Barta's bound for the Heisenberg model on a 10-site fragment of the square lattice

For 10 spins 1/2, H = Σ Sᵢ·Sⱼ over 11 bonds: 1–3, 2–3, 3–4, 4–5, 4–7, 5–8, 6–7, 6–9, 7–8, 7–10, 9–10. Bound the lowest energy E with total Sᶻ = 1, and the step from E to the lowest energy with Sᶻ = 2.

Bounds are rounded outwards (lower ones down, upper ones up) unless marked “about”. Errors and the step's range come from the printed bounds.

Rotating the sublattice {3,5,7,9} by π about z (Marshall) makes every exchange element −1/2, so E ≥ min Hψ/ψ for any ψ > 0 on the 210 configurations with 4 spins down. By Lieb–Mattis the ground state has spin (6 − 4)/2 = 1, so E is its energy. If a counts antiparallel bonds, ψ = 1 has Hψ/ψ = 2.75 − a. As a is at most 11 and averages 11×2×4×6/(10×9) = 88/15, −8.25 ≤ E ≤ −3.116.

Take ψ = tᵃ with t = 1.32. Exchanging an antiparallel bond's spins adds −½t^(the change in a) to the diagonal energy. The worst configuration at each a:
a | configurations | down spins of the worst | Hψ/ψ
11 | 1 | {3,5,7,9} | −2.75 − ½(5t⁻² + t⁻³ + 4t⁻⁴ + t⁻⁵) ≥ −5.186
9 | 8 | {3,5,6,10} | −1.75 − ½(3 + t⁻¹ + 5t⁻²) ≥ −5.064
8 | 21 | {3,4,8,9} | −1.25 − ½(t + 5 + t⁻¹ + t⁻²) ≥ −5.076
7 | 33 | {3,6,7,8} | −0.75 − ½(3t² + t + 3t⁻²) ≥ −4.885
6 | 62 | {3,4,5,9} | −0.25 − ½(t⁵ + t² + 4) ≥ −5.125
5 | 52 | {1,6,7,8} | 0.25 − ½(t³ + 4t²) ≥ −4.385
4 | 21 | {6,7,8,10} | 0.75 − ½(t⁵ + t² + 2) ≥ −3.125
3 | 10 | {1,3,4,5} | 1.25 − ½(t⁵ + 2t²) ≥ −2.497
2 | 2 | {6,7,9,10} | 1.75 − ½(t³ + t²) ≥ −0.272
So E ≥ −5.186. Raising t worsens the row a = 6, and lowering it a = 11. Numerically, those values of a hold 6.6% and 27% of the true state's weight.

For comparison, H is the sum of the stars of 2, 3 and 4 bonds around {3,5,7,9}, with the minima −(2 + 2)/4, −(3 + 2)/4 and −(4 + 2)/4, so E ≥ −2×1 − 1.25 − 1.5 = −4.75.

The eigenvector certifies −4.52858 ≤ E ≤ −4.52857. Barta's and Rayleigh's bounds, each optimized, with parameters counted after symmetry and errors relative to that upper end:
  tᵃ (1 parameter): −5.164 (14%) and −4.163 (8.1%)
  a factor per bond and site (15 parameters): −4.676 (3.3%) and −4.398 (2.9%)
  + pairs at distance 2 (25 parameters): −4.604 (1.7%) and −4.5226 (0.13%)
  + all pairs (29 parameters): −4.587 (1.3%) and −4.5267 (0.041%)
Rayleigh's best t is about 1.572, and at its unrounded value Barta's bound is about −8.3.

With 3 spins down, such functions give [−3.535, −3.4616]. So by them alone the step lies between −3.535 + 4.5267 = 0.9917 and −3.4616 + 4.587 = 1.1254. That sector's eigenvector certifies [−3.46547, −3.46546], and the two eigenvectors narrow the difference to [1.0631, 1.06312].